Free energy of the ternary alloy on the four-dimensional hypercubic lattice

The infinite four-dimensional hypercubic lattice has a site at each integer (x,y,z,w). Bonds join sites that differ by (1,0,0,0), (0,1,0,0), (0,0,1,0) or (0,0,0,1). Each site holds an atom a, b or c, at equal chemical potentials. aᵢ is 1 if site i holds a, [ab]ᵢⱼ is 1 if the two sites hold one a and one b, both are otherwise 0, and so on. The Boltzmann weight has a factor (1/6)^([ab]ᵢⱼ) · (4/3)^([ac]ᵢⱼ) · (1/2)^([bc]ᵢⱼ) for each bond. Z sums these weights on a box of N sites with free boundaries. Bound p = lim (ln Z)/N, which is −βf per site.

Bounds are rounded outwards (lower ones down, upper ones up), and the gaps between them come from the printed numbers.

Label sublattices by x + y + z + w mod 2, and give the states a, b, c independent probabilities (1/5, 0, 4/5) on sublattice 0; (4/5, 0, 1/5) on sublattice 1. By Gibbs–Bogoliubov, p is at least any state's entropy plus its mean log weight, here 0.5004 + (68/25) ln(4/3), so p ≥ 1.2828.

Order the sites by w, then z, then y, then x, and write the weight as a product of one factor W per site, which depends on that site and on a few earlier ones, its shield. Summing over the last site turns its W into a number R(shield), and so on backwards, so each site multiplies Z by between min R and max R. Moving a positive factor from some sites in one W to their translates in another leaves p unchanged, and can make R more even. Site 0 is the origin, and its shield is the first k of 1, 2, … = (−1,0,0,0), (0,−1,0,0), (0,0,−1,0), (0,0,0,−1), (1,−1,0,0), (0,1,−1,0), (1,0,−1,0), (0,0,1,−1), (0,1,0,−1).

With nothing moved, only the sites that interact with site 0 matter.
W = (1/6)^([ab]₀₁ + [ab]₀₂ + [ab]₀₃ + [ab]₀₄) · (4/3)^([ac]₀₁ + [ac]₀₂ + [ac]₀₃ + [ac]₀₄) · (1/2)^([bc]₀₁ + [bc]₀₂ + [bc]₀₃ + [bc]₀₄). The 81 sums run from R(abbb) = 0.0046 + 2×0.1667 = 0.3380 to R(cccc) = 3.160 + 0.063 + 1 = 4.223.
Hence, rounding outwards, 0.3379 ≤ e^p ≤ 4.223, and −1.086 ≤ p ≤ 1.441.

At k = 4, move factors from 1 to 0; 2 to 0; 3 to 0 and 4 to 0.
W = (1/6)^([ab]₀₁ + [ab]₀₂ + [ab]₀₃ + [ab]₀₄) · (4/3)^([ac]₀₁ + [ac]₀₂ + [ac]₀₃ + [ac]₀₄) · (1/2)^([bc]₀₁ + [bc]₀₂ + [bc]₀₃ + [bc]₀₄) · (3/8)^(4b₀ − b₁ − b₂ − b₃ − b₄). The 81 sums run from R(bbcc) = 0.351 + 0.035 + 1.778 = 2.164 to R(bbbb) = 0.0390 + 1 + 3.1605 ≈ 4.200.
Hence, rounding outwards, 2.164 ≤ e^p ≤ 4.200, and 0.771 ≤ p ≤ 1.436.

Next, arbitrary moved factors are optimized for each side separately, the lower one by a local search. The upper bound is then the Markov entropy decomposition, which replaces the entropy per site by that of a site given its shield. Gaps are relative to Δ = p + 0.8545, the gain over uniformly random states, which is 2.18 at the midpoint of the best bounds.
k | shield states | p ≥ | p ≤ | gap/Δ | time
4 | 81 | 1.269 | 1.426 | 7.2% | 0.3 s
5 | 243 | 1.269 | 1.396 | 5.8% | 0.4 s
6 | 729 | 1.269 | 1.386 | 5.4% | 0.8 s
7 | 2,187 | 1.269 | 1.369 | 4.6% | 2 s
8 | 6,561 | 1.269 | 1.363 | 4.3% | 6 s
9 | 19,683 | 1.269 | 1.359 | 4.1% | 19 s

The local search found no better lower bound with the larger shields, to the digits shown. No lower bound in the table beats the product state's, so the result is 1.2828 ≤ p ≤ 1.359. The Bethe approximation, 1.3098, is not excluded by the bounds. At k = 5, the upper bound is 1.441 with nothing moved, 1.426 with one-site factors and 1.396 with pairs, as with all factors.

The local distribution that attains the k = 9 upper bound has, uncertified, ⟨[ab]ᵢⱼ⟩ = 1×10⁻⁵, ⟨[ac]ᵢⱼ⟩ = 0.689 and ⟨[bc]ᵢⱼ⟩ = 0.0001, against 0, 0.680 and 0 in the product state.